Cutting a C₁₄H₁₄ non-Kekulé diradical with one hexagon into fragments: lower bounds in the Hubbard model

The molecule is C₁₄H₁₄, with the SMILES [CH2]C=CC1=C(C=C)C(=C)C([CH2])=CC1=C. Its 14 carbons, numbered in that order, have one π orbital each, and the 14 bonds are 1–2–…–7, 8–9, 10–11, 12–13–14, 4–13, 5–8, 8–10 and 10–12. The Hamiltonian is H = −t Σ hᵢⱼ + U Σ nᵢ↑nᵢ↓, where hᵢⱼ = Σσ (c†ᵢσ cⱼσ + h.c.) hops along a bond. Here t = 1 and U = 4, so energies are in units of t.

We bound E₀, the lowest energy of this finite lattice model with 14 π electrons, using interacting pieces of at most six atoms.

Bounds are rounded outwards (lower ones down, upper ones up, after a tiny safety margin that can shift even round values), unless marked “about”. Gaps and percentages come from the printed numbers.

From above, the best determinant found, which breaks spin symmetry with |n↑ − n↓| up to 0.89, gives −6.448 and a matrix-product state of bond dimension 200 gives E₀ ≤ −7.782, with a hopping energy of −13.1. For a lower bound, put xᵢ = nᵢ − 1 and qᵢ = xᵢ²/2. Since Σxᵢ = 0, the on-site terms equal 4Σqᵢ. If H is cut into pieces, E₀ is at least the sum of their lowest eigenvalues, each taken over all electron numbers N and spins S (Anderson's bound).

Start with the bonds. Each term is shared equally among those of the 14 pieces that contain it. Like pieces share a row.

piece | how many | N, S | energy ≥
−h₁₂ + 4q₁ + 2q₂ | 2 | 2, 0 | −1.0001
−h₂₃ + 2(q₂ + q₃) | 1 | 2, 0 | −1.2361
−h₃₄ + 2q₃ + (4/3)q₄ | 4 | 2, 0 | −1.3334
−h₄₅ + (4/3)(q₄ + q₅) | 4 | 2, 0 | −1.4416
−h₈₉ + (4/3)q₈ + 4q₉ | 3 | 2, 0 | −1.0704

So E₀ ≥ −2×1.0001 − 1.2361 − 4×1.3334 − 4×1.4416 − 3×1.0704 = −17.5475. The pieces' ground states disagree: ⟨q₈⟩ is 0.111 in {8, 9} but 0.171 in {8, 10} (the trial state has 0.121). Moving a little of a term to the piece where it contributes the higher energy raises the sum.

The next table tunes the shares, then adds a free-electron piece that spans the whole graph (its minimum is −Σ|one-electron levels|), and then lets overlapping pieces trade terms Sᵢ·Sⱼ, xᵢxⱼ and longer hops that cancel in the sum. A piece that lies inside a larger one is dropped. A linking piece is a bond that those rings miss, with its neighbours if that makes at most six.

pieces | how many | atoms in each | equal | tuned | free piece | trades | gap/hopping energy | seconds
bonds | 14 | 2 | −17.55 | −17.31 | −13.38 | −13.38 | 43% | 2.1
stars (an atom and its neighbours) | 9 | 3–4 | −10.33 | −8.85 | −8.85 | −8.77 | 7.5% | 3.4
connected triples | 19 | 3 | −11.74 | −10.59 | −10.42 | −10.34 | 20% | 6.8
hexagons with linking pieces | 7 | 4–6 | −10.22 | −8.65 | −8.65 | −8.50 | 5.5% | 12
connected sets of four | 30 | 4 | −11.89 | −8.75 | −8.75 | −8.58 | 6.1% | 32
bonds with all their neighbours | 9 | 4–6 | −10.25 | −8.46 | −8.46 | −8.30 | 4.0% | 33

For the bonds with all their neighbours, the three steps remove 73%, 0% and 6% of the equal shares' gap. Without the free piece, the tuned bonds do worse than simply dropping U, which gives about −16.82.

Here is a whole certificate on the bonds with all their neighbours, with the shares from the column “tuned” rounded. A piece's slack is its mean in the trial state less its bound.

piece | copies | N, S | energy ≥ | slack
−(h₁₂ + h₂₃) − 0.35h₃₄ + 4(q₁ + q₂) + 3.25q₃ − 0.35q₄ | 1 | 3, 1/2 or 5, 1/2 | −1.528 | 0.077
0.05(q₃ + q₄) | 1 | 2, 0 or 2, 1 | −0.001 | 0.012
−0.3h₃₄ − 0.35h₄₅ − 0.2h₄,₁₃ − 0.1(h₅₆ + h₅₈) + 0.4q₃ + 1.8q₄ + q₅ | 1 | tie, 5 to 7 electrons | −0.630 | 0.113
−0.35h₃₄ − 0.3h₄₅ − 0.6(h₄,₁₃ + h₁₃,₁₄) − 0.4h₁₂,₁₃ + 0.3q₃ + 2.45(q₄ + q₁₃) − 0.1q₅ + 0.25q₁₂ + 2.3q₁₄ | 1 | 6, 0 | −1.355 | 0.130
−0.2h₄₅ − 0.75h₅₆ − 0.15h₅₈ − h₆₇ + 0.1q₄ + 1.55q₅ + 4(q₆ + q₇) − 0.05q₈ | 1 | 4, 0 or 6, 0 | −1.339 | 0.095
−0.15(h₄₅ + h₅₆) − 0.55h₅₈ − 0.6h₈₉ − 0.25h₈,₁₀ + 1.65q₅ + 2.3q₈ + 2.45q₉ − 0.05q₁₀ | 1 | tie, 5 to 7 electrons | −0.982 | 0.093
−0.2h₄,₁₃ − 0.15h₁₀,₁₂ − 0.4(h₁₂,₁₃ + h₁₃,₁₄) − 0.05q₄ + 0.05q₁₀ + 1.5q₁₂ + 1.55q₁₃ + 1.7q₁₄ | 1 | 5, 1/2 | −0.671 | 0.062
−0.2h₅₈ − 0.4(h₈₉ + h₁₀,₁₁) − 0.45h₈,₁₀ − 0.25h₁₀,₁₂ − 0.1q₅ + 1.75q₈ + 1.55q₉ + 1.7q₁₀ + 1.45q₁₁ + 0.15q₁₂ | 1 | 5, 1/2 or 7, 1/2 | −1.000 | 0.055
−0.3h₈,₁₀ − 0.6(h₁₀,₁₁ + h₁₀,₁₂) − 0.2h₁₂,₁₃ + 2.3q₁₀ + 2.55q₁₁ + 2.1q₁₂ | 1 | 5, 1/2 | −0.997 | 0.083

So E₀ ≥ −1.528 − 0.001 − 0.630 − 1.355 − 1.339 − 0.982 − 0.671 − 1.000 − 0.997 = −8.503. The slacks add up to 0.720, which is this certificate's gap up to rounding, and 18% of that lies in the piece on {3, 4, 5, 12, 13, 14}. The best entry in the table of all the cuts gives −8.30 ≤ E₀ ≤ −7.782.